The Jordan–Wigner solution of the XY model on an open chain of five sites

Each site has a spin ½ with Pauli matrices X, Y, Z, and a string is a product of these. Enclose the lowest eigenvalue E₀ of
  (a) H = −3X₁X₂ − X₂X₃ − 3X₃X₄ − 3X₄X₅ − Y₁Y₂ − Y₂Y₃ − Y₃Y₄ − 2Y₄Y₅
  (b) H = −3X₁X₂ − X₂X₃ − X₃X₄ − 3X₄X₅ − Y₁Y₂ − 2Y₂Y₃ − 2Y₃Y₄ − Y₄Y₅
  (c) H = X₁X₂ − 2X₂X₃ − 2X₃X₄ + X₄X₅ − Y₁Y₂ − 2Y₂Y₃ − 2Y₃Y₄ − Y₄Y₅

Bounds, including intermediate ones, are rounded outwards (lower ones down, upper ones up). Percentages come from the rounded numbers as printed.

(a) Let aⱼ = Z₁⋯Zⱼ₋₁Xⱼ and bⱼ = Z₁⋯Zⱼ₋₁Yⱼ, which all anticommute and square to 1. Then X₁X₂ = ia₂b₁, X₂X₃ = ia₃b₂, X₃X₄ = ia₄b₃, X₄X₅ = ia₅b₄, Y₁Y₂ = ia₁b₂, Y₂Y₃ = ia₂b₃, Y₃Y₄ = ia₃b₄, Y₄Y₅ = ia₄b₅. So H = Σ Mⱼₖ iaⱼbₖ. Rotating the a's and the b's separately makes M diagonal, so the levels are Σ ±ε over its singular values ε.

Here M = [[0, −1, 0, 0, 0], [−3, 0, −1, 0, 0], [0, −1, 0, −1, 0], [0, 0, −3, 0, −2], [0, 0, 0, −3, 0]] and MMᵀ = [[1, 0, 1, 0, 0], [0, 10, 0, 3, 0], [1, 0, 2, 0, 3], [0, 3, 0, 13, 0], [0, 0, 3, 0, 9]], with characteristic polynomial x⁵ − 35x⁴ + 416x³ − 1889x² + 2299x = x(x² − 12x + 19)(x² − 23x + 121). Its roots x = ε² give
  ε² = 0, so ε = 0
  ε² = 6 − √17, so 1.369 < ε < 1.37
  ε² = 6 + √17, so 3.181 < ε < 3.182
  ε² = 23/2 − 3√5/2, so 2.854 < ε < 2.855
  ε² = 23/2 + 3√5/2, so 3.854 < ε < 3.855
The lowest level is at least −1.37 − 2.855 − 3.182 − 3.855 = −11.262 and at most −11.258.

So −11.262 ≤ E₀ ≤ −11.258, and a zero mode makes it degenerate. The term-by-term bound, −15, is 33% deeper than this lower bound.

(b) Here M = [[0, −1, 0, 0, 0], [−3, 0, −2, 0, 0], [0, −1, 0, −2, 0], [0, 0, −1, 0, −1], [0, 0, 0, −3, 0]] and MMᵀ = [[1, 0, 1, 0, 0], [0, 13, 0, 2, 0], [1, 0, 5, 0, 6], [0, 2, 0, 2, 0], [0, 0, 6, 0, 9]], with characteristic polynomial x⁵ − 30x⁴ + 269x³ − 660x² + 484x = x(x² − 15x + 22)². Its roots x = ε² give
  ε² = 0, so ε = 0
  ε² = 15/2 − √137/2, so 1.283 < ε < 1.284, twice
  ε² = 15/2 + √137/2, so 3.654 < ε < 3.655, twice
The lowest level is at least −1.284 − 1.284 − 3.655 − 3.655 = −9.878 and at most −9.874.

So −9.878 ≤ E₀ ≤ −9.874, and a zero mode makes it degenerate. The term-by-term bound, −14, is 42% deeper than this lower bound.

(c) Here M = [[0, −1, 0, 0, 0], [1, 0, −2, 0, 0], [0, −2, 0, −2, 0], [0, 0, −2, 0, −1], [0, 0, 0, 1, 0]] and MMᵀ = [[1, 0, 2, 0, 0], [0, 5, 0, 4, 0], [2, 0, 8, 0, −2], [0, 4, 0, 5, 0], [0, 0, −2, 0, 1]], with characteristic polynomial x⁵ − 20x⁴ + 118x³ − 180x² + 81x = x(x − 9)²(x − 1)². Its roots x = ε² give
  ε² = 9, so ε = 3, twice
  ε² = 1, so ε = 1, twice
  ε² = 0, so ε = 0
The lowest level is −1 − 1 − 3 − 3 = −8.

So E₀ = −8, and a zero mode makes it degenerate. The term-by-term bound, −12, is 50% too low.